Ground-state energy in 12 dimensions of matter with the Gaussian core exp(−3r²)

Identical classical particles lie in 12 dimensions at mean density 1, with the pair energy v(r) = exp(−3r²). Bound e₀, the infimum of the energy per particle e over all periodic configurations, with any cell and any number of particles in it.

Bounds are rounded outwards (lower ones down, upper ones up). Gaps come from the printed bounds, and shares of the slack are rounded so that they add up.

Write v = s + w with s ≥ 0 and ŵ ≥ 0. This Gaussian has v̂(0) = (π/3)⁶ = 1.319, more than v(0) = 1, so take w = v and s = 0. Poisson summation gives
e = b + ½ Σ n s(r) + ½ Σ m ŵ(k),
where n is the mean number of partners at distance r, m ≥ 0 is the Bragg intensity at |k| > 0 (1 for each reciprocal vector of a lattice), and transforms use exp(−2πik·x). Both sums are nonnegative, as in Onsager's argument, so e₀ ≥ b = [ŵ(0) − w(0)]/2 ≈ (1.318778 − 1)/2, which rounds down to 0.15938.

Crystals, with the nonzero sum taken over all shells and its tail bounded:
crystal | first two r (n) | first two k (m) | ½ Σ m ŵ | e, at most
Coxeter–Todd | 1.52 (756), 1.861 (4032) | 1.52 (756), 1.861 (4032) | 0.2836 | 0.4430
D₁₂⁺ | 1.414 (264), 1.732 (2048) | 1.414 (264), 1.732 (2048) | 0.3229 | 0.4823
D₁₂* | 1.059 (24), 1.498 (264) | 1.335 (264), 1.888 (7944) | 0.538824 | 0.6983
D₁₂ | 1.335 (264), 1.888 (7944) | 1.059 (24), 1.498 (264) | 0.5642 | 0.7236
ℤ¹² | 1 (24), 1.414 (264) | 1 (24), 1.414 (264) | 0.9028 | 1.0622

The sums can't both be small. For any radial Schwartz function g, Σ n g(r) − Σ m ĝ(k) = ĝ(0) − g(0), so g ≤ s and ĝ ≥ −ŵ give Cohn and Kumar's bound e₀ ≥ b + [ĝ(0) − g(0)]/2. One shell, the same in r and k, satisfies this identity for every cubic in x = πr² times e⁻ˣ if x² − 12x + 28 = 0 and n = m = eˣ/((1/3)x − 1). The larger root is x = 8.828, so r = 1.6764 and n = 3513. A cubic can thus gain at most (3513/2)(0 + 0.0001274), which rounds up to 0.224. With x = πr² and y = πk², the transform takes x, x², x³ times e⁻ˣ to 6 − y, 42 − 14y + y², 336 − 168y + 24y² − y³ times e⁻ʸ. So
g = (−0.6869 + 0.009512x + 0.02386x² − 0.001832x³) e⁻ˣ has
ĝ = (−0.24326 − 0.035776y − 0.020108y² + 0.001832y³) e⁻ʸ.
Interval arithmetic proves both inequalities for this pair, which gains 0.22182: e₀ ≥ 0.381.

Optimized polynomials, verified in the same way. Gaps are relative to the correlation energy, 0.2164, by which the upper bound undercuts the 0.6594 of uncorrelated particles. The shells (uncertified) are the first with a weight over 0.001 in the relaxed optimum, the cheapest n, m ≥ 0 that obey Poisson's formula to that degree. No configuration need have them.
degree | r (n) | k (m) | lower bound | gap | seconds
3 | 1.676 (3513) | 1.676 (3513) | 0.3831 | 28% | 0.02
7 | 1.611 (1930), 2.229 (6.98×10⁴) | 1.611 (1930), 2.229 (6.98×10⁴) | 0.4114 | 15% | 0.04
11 | 1.595 (1646), 2.153 (3.92×10⁴) | 1.595 (1646), 2.153 (3.92×10⁴) | 0.4179 | 12% | 0.04
19 | 1.589 (1551), 2.123 (3.07×10⁴) | 1.589 (1551), 2.123 (30688) | 0.4201 | 11% | 0.06
31 | 1.588 (1540), 2.119 (29684) | 1.588 (1540), 2.119 (29684) | 0.4203 | 10% | 0.1
So 0.4203 ≤ e₀ ≤ 0.4430.

On the Coxeter–Todd crystal, the slack n (s − g)/2 or m (ŵ + ĝ)/2 of the last g is shared as 17.6% at r = 1.52, 27.1% at r = 1.861, 0.4% at r = 2.149, 19.5% at k = 1.52, 28.5% at k = 1.861, 0.4% at k = 2.149 and 6.5% farther out.